Density-matrix bounds for LiNC as the C–N bond stretches, (6e, 6o)

The model geometry is linear, with these bond lengths in Å: Li–N 1.75; C–N 1.18. From there C–N is set to r = 1, 1.18, 1.4, 1.7, 2, 2.4 and 2.9 Å, the pieces moving rigidly. At each point H is the Coulomb Hamiltonian of 6 electrons in the 6 natural orbitals of a ¹A₁ CASSCF/cc-pVDZ solution, with 5 inner orbitals (5 a₁) kept full. This finite model is defined by its integrals in double precision, and its lower bounds say nothing about the continuum.

Orbitals at 1.18 Å (C2v labels; main atomic weights):
1 (a₁): σ(C–N); N 2p 48%, C 2p 38%
2 (b₁), 3 (b₂): π(C–N); N 2p 64%, C 2p 34%
4 (b₁), 5 (b₂): π*(C–N); C 2p 60%, N 2p 35%
6 (a₁): σ*(C–N); C 2p 34%, N 2p 22%, C 2s 21%

E(r) is H's lowest singlet eigenvalue, in millihartree (mEh) from −99.789 hartree. The correlation energy will mean its depth below the restricted Hartree–Fock solution of H that is reached from Φ, the closed-shell determinant of these orbitals with most weight in that state. How do the lower bounds hold up along this path, and do MP2 or coupled cluster fall below them?

Energy bounds are rounded outwards (lower ones down, upper ones up), and MP2, CCSD and CCSD(T) energies towards E. The bounds' gaps, and the percentages that follow, come from the printed numbers.

⟨H⟩ is linear in the one- and two-electron density matrices (the moments), so its minimum under conditions that every state obeys is a lower bound, here certified in interval arithmetic. The minimizing moments are called the optimum. With annihilators a, occupations n = a†a and their total N, ⟨B†B⟩ ≥ 0 for any linear combination B of monomials aa (D), a†a† (Q) or a†a (G). For aaa (T1) or a†aa (T2), the three-electron terms cancel in ⟨B†B + BB†⟩ ≥ 0. The moments are spin-invariant, and obey the sum rules ⟨X(N − 6)⟩ = ⟨XS_z⟩ = 0 for X = 1 or a†a.

Full CI gives the trial state Ψ (¹A₁), which is numerically exact, so the gaps below are the lower bounds' own slack.
r | natural occupations | weight of Φ | correlation energy | E ≤
1 Å | 1.99 1.97 1.97 0.03 0.03 0.01 | 0.97 | 82.8 | 6.595
1.18 Å | 1.98 1.95 1.95 0.05 0.05 0.02 | 0.95 | 106 | −106.067
1.4 Å | 1.97 1.93 1.93 0.07 0.07 0.03 | 0.91 | 138 | −55.132
1.7 Å | 1.93 1.86 1.86 0.14 0.14 0.07 | 0.84 | 190 | 74.51
2 Å | 1.88 1.73 1.73 0.27 0.27 0.12 | 0.71 | 231 | 176.02
2.4 Å | 1.92 1.31 1.31 0.69 0.69 0.08 | 0.37 | 208 | 250.02
2.9 Å | 1.98 1.07 1.07 0.93 0.93 0.02 | 0.22 | 438 | 272.528

Lower bounds, with each gap as a share of the correlation energy:
r | DQ | DQG | DQG+T1 | DQG+T1+T2
1 Å | −343 (422%) | 4.879 (2.1%) | 5.325 (1.5%) | 6.355 (0.29%)
1.18 Å | −597 (463%) | −109.02 (2.8%) | −108.34 (2.1%) | −106.568 (0.47%)
1.4 Å | −763 (513%) | −60.60 (4.0%) | −59.47 (3.1%) | −56.261 (0.82%)
1.7 Å | −970 (550%) | 62.66 (6.2%) | 64.88 (5.1%) | 71.47 (1.6%)
2 Å | −1167 (581%) | 155.7 (8.8%) | 159.38 (7.2%) | 169.04 (3.0%)
2.4 Å | −1229 (711%) | 230.96 (9.2%) | 236.35 (6.6%) | 245.94 (2.0%)
2.9 Å | −840 (254%) | 269.31 (0.73%) | 271.553 (0.22%) | 272.461 (0.015%)
mean seconds | 0.02 | 0.03 | 0.05 | 0.2

Next is the DQG optimum, uncertified. An eigenvalue is the least value of a condition's mean square over B with coefficients of norm 1 (– if above −10⁻⁵).
r | DQG gap | largest difference from Ψ's occupations | T1 eigenvalue | T2 eigenvalue | gap closed by T1
1 Å | 1.716 | 0.0018 | −0.00056 | −0.00079 | 26%
1.18 Å | 2.953 | 0.0041 | −0.00084 | −0.0012 | 23%
1.4 Å | 5.468 | 0.0098 | −0.0016 | −0.0036 | 21%
1.7 Å | 11.85 | 0.025 | −0.0057 | −0.013 | 19%
2 Å | 20.32 | 0.029 | −0.019 | −0.031 | 18%
2.4 Å | 19.06 | 0.052 | −0.020 | −0.039 | 28%
2.9 Å | 3.218 | 0.035 | −0.031 | −0.056 | 70%

At 1.18 Å, Ψ has the leading weights |222000⟩ 0.947, |211110⟩ 0.015, |202200⟩ 0.011 (digits are occupations of that point's natural orbitals, in order). The DQG optimum violates T1, for example on orbitals 1 [σ(C–N)], 4 [π*(C–N)] and 6 [σ*(C–N)]. Take B₁ = a₄↓a₄↑a₁↑ and B₂ = a₆↓a₆↑a₁↑ (braces are anticommutators).
rounded mean of | Ψ | DQG
{B₁†, B₁} = n₁↑n₄↑n₄↓ + (1−n₁↑)(1−n₄↑)(1−n₄↓) = 1 − n₁↑ − n₄↑ − n₄↓ + n₁↑n₄↑ + n₁↑n₄↓ + n₄↑n₄↓ | 0.01707 | 0.01843
{B₂†, B₂} = n₁↑n₆↑n₆↓ + (1−n₁↑)(1−n₆↑)(1−n₆↓) | 0.00038 | −0.00004
{B₁†, B₂} = [n₁↑ + (1−n₁↑)]a†₄↑a†₄↓a₆↓a₆↑ = a†₄↑a†₄↓a₆↓a₆↑ | 0.00169 | 0.00219
The last column's −0.00004 for B₂ is already impossible, and the cross term makes it worse. For B = B₁ − 6B₂, ⟨B†B + BB†⟩ = 0.01843 − 36×0.00004 − 12×0.00219 = −0.00929, against 0.01047 in Ψ. Alone, this 2×2 block gives E ≥ −108.99, closing 1.0% of the gap.

That optimum also violates T2, for example on orbitals 1 [σ(C–N)], 3 [π(C–N)], 4, 5 [π*(C–N)] and 6 [σ*(C–N)]. Take B₁ = a†₄↓a₆↑a₁↑ and B₂ = a†₄↓a₅↑a₃↑.
rounded mean of | Ψ | DQG
{B₁†, B₁} = n₁↑(1−n₄↓)n₆↑ + (1−n₁↑)n₄↓(1−n₆↑) = n₄↓ − n₁↑n₄↓ + n₁↑n₆↑ − n₄↓n₆↑ | 0.00053 | 0.00019
{B₂†, B₂} = n₃↑(1−n₄↓)n₅↑ + (1−n₃↑)n₄↓(1−n₅↑) | 0.00068 | 0.00003
{B₁†, B₂} = [(1−n₄↓) + n₄↓]a†₁↑a†₆↑a₅↑a₃↑ = a†₁↑a†₆↑a₅↑a₃↑ | −0.00029 | −0.00032
In the last column the cross term's size exceeds the Cauchy–Schwarz limit √(0.00019×0.00003) = 0.00008. For B = B₁ + B₂, ⟨B†B + BB†⟩ = 0.00019 + 0.00003 − 2×0.00032 = −0.00042, against 0.00063 in Ψ. Alone, this 2×2 block gains next to nothing.

At 2 Å, where the DQG gap is largest in mEh, Ψ has the leading weights |222000⟩ 0.709, |202200⟩ 0.063, |220020⟩ 0.063. The DQG optimum violates T2, for example on orbitals 1 [σ(C–N)], 2, 3 [π(C–N)] and 6 [σ*(C–N)]. Take B₁ = a†₂↓a₂↑a₁↑, B₂ = a†₃↓a₃↑a₁↑ and B₃ = a†₆↓a₆↑a₁↑.
rounded mean of | Ψ | DQG
{B₁†, B₁} = n₁↑n₂↑(1−n₂↓) + (1−n₁↑)(1−n₂↑)n₂↓ = n₂↓ + n₁↑n₂↑ − n₁↑n₂↓ − n₂↑n₂↓ | 0.034 | 0.035
{B₂†, B₂} = n₁↑n₃↑(1−n₃↓) + (1−n₁↑)(1−n₃↑)n₃↓ | 0.034 | 0.035
{B₃†, B₃} = n₁↑n₆↑(1−n₆↓) + (1−n₁↑)(1−n₆↑)n₆↓ | 0.015 | 0.006
{B₁†, B₂} = [n₁↑ + (1−n₁↑)]a†₂↑a†₃↓a₃↑a₂↓ = a†₂↑a†₃↓a₃↑a₂↓ | −0.027 | −0.036
{B₁†, B₃} = [n₁↑ + (1−n₁↑)]a†₂↑a†₆↓a₆↑a₂↓ = a†₂↑a†₆↓a₆↑a₂↓ | 0.004 | 0.009
{B₂†, B₃} = [n₁↑ + (1−n₁↑)]a†₃↑a†₆↓a₆↑a₃↓ = a†₃↑a†₆↓a₆↑a₃↓ | 0.004 | 0.009
For B = B₁ + B₂ − B₃, the last column gives ⟨B†B + BB†⟩ = 0.035 + 0.035 + 0.006 − 2×0.036 − 2×0.009 − 2×0.009 = −0.032, against 0.013 in Ψ. Alone, this 3×3 block gives E ≥ 156.94, closing 6.1% of the gap.

That optimum also violates T1, for example on orbitals 1 [σ(C–N)], 2 [π(C–N)], 4 [π*(C–N)] and 6 [σ*(C–N)]. Take B₁ = a₆↓a₄↑a₁↑ and B₂ = a₄↓a₄↑a₂↑.
rounded mean of | Ψ | DQG
{B₁†, B₁} = n₁↑n₄↑n₆↓ + (1−n₁↑)(1−n₄↑)(1−n₆↓) = 1 − n₁↑ − n₄↑ − n₆↓ + n₁↑n₄↑ + n₁↑n₆↓ + n₄↑n₆↓ | 0.0347 | 0.0363
{B₂†, B₂} = n₂↑n₄↑n₄↓ + (1−n₂↑)(1−n₄↑)(1−n₄↓) | 0.0019 | −0.0003
{B₁†, B₂} = [n₄↑ + (1−n₄↑)]a†₁↑a†₆↓a₄↓a₂↑ = a†₁↑a†₆↓a₄↓a₂↑ | −0.0037 | −0.0122
The last column's −0.0003 for B₂ is already impossible, and the cross term makes it worse. For B = B₁ + 2B₂, ⟨B†B + BB†⟩ = 0.0363 − 4×0.0003 − 4×0.0122 = −0.0137, against 0.0275 in Ψ. Alone, this 2×2 block gains next to nothing.

At 2.9 Å, Ψ has the leading weights |211110⟩ 0.242, |222000⟩ 0.224, |202200⟩ 0.184. The DQG optimum violates T1, for example on orbitals 2, 3 [π(C–N)] and 4, 5 [π*(C–N)]. Take B₁ = a₅↓a₅↑a₄↑ and B₂ = a₅↑a₃↓a₂↑.
rounded mean of | Ψ | DQG
{B₁†, B₁} = n₄↑n₅↑n₅↓ + (1−n₄↑)(1−n₅↑)(1−n₅↓) = 1 − n₄↑ − n₅↑ − n₅↓ + n₄↑n₅↑ + n₄↑n₅↓ + n₅↑n₅↓ | 0.383 | 0.254
{B₂†, B₂} = n₂↑n₃↓n₅↑ + (1−n₂↑)(1−n₃↓)(1−n₅↑) | 0.042 | 0.075
{B₁†, B₂} = −[n₅↑ + (1−n₅↑)]a†₄↑a†₅↓a₃↓a₂↑ = −a†₄↑a†₅↓a₃↓a₂↑ | −0.126 | −0.157
In the last column the cross term's size exceeds the Cauchy–Schwarz limit √(0.254×0.075) = 0.138. For B = B₁ + 2B₂, ⟨B†B + BB†⟩ = 0.254 + 4×0.075 − 4×0.157 = −0.074, against 0.047 in Ψ. Alone, this 2×2 block gains next to nothing.

MP2, CCSD (iterated from the CISD amplitudes) and CCSD(T) are floating-point values for the same H, on the restricted Hartree–Fock solution that Φ relaxes to. A value below a lower bound is marked with the first rung that shows it. A – means that the method was not run, the reference being too poor, or did not converge. Unmarked values lie above E.
r | HOMO–LUMO gap (hartree) | MP2 | CCSD | CCSD(T)
1 Å | 1.10 | 12.3 | 7.01 | 6.97
1.18 Å | 0.87 | −102.5 | −104.95 | −105.18
1.4 Å | 0.67 | −59.0 < DQG+T1+T2 | −51.9 | −53.1
1.7 Å | 0.49 | 50.6 < DQG | 85.6 | 79.4
2 Å | 0.39 | 298.2 | 183.8 | 134.1 < DQG
2.4 Å | 0.41 | 437.5 | – | –
2.9 Å | 0.19 | 69.2 < DQG | 244.7 < DQG | 244.0 < DQG
MP2 is below this H's exact energy at 1.4 Å, 1.7 Å and 2.9 Å, at 2.9 Å by at least 272.461 − 69.2 = 203.261 mEh (46% of the correlation energy). CCSD(T) is below this H's exact energy at 2 Å and 2.9 Å, at 2 Å by at least 169.04 − 134.1 = 34.94 mEh (15% of the correlation energy). CCSD is below this H's exact energy at 2.9 Å, by at least 272.461 − 244.7 = 27.761 mEh (6.3% of the correlation energy).

One point's lower bound and another's upper bound enclose E(2.9 Å) − E(1.18 Å), which the trial energies put at 378.595.
conditions | at least | at most | width over that
DQG | 269.31 − (−106.067) = 375.377 | 272.528 − (−109.02) = 381.548 | 1.6%
DQG+T1 | 271.553 − (−106.067) = 377.62 | 272.528 − (−108.34) = 380.868 | 0.86%
DQG+T1+T2 | 272.461 − (−106.067) = 378.528 | 272.528 − (−106.568) = 379.096 | 0.15%
DQG proves that 1.18 Å is the lowest of these points in this orbital space, whereas DQ cannot rule out 1 Å, 1.4 Å, 1.7 Å, 2 Å, 2.4 Å or 2.9 Å.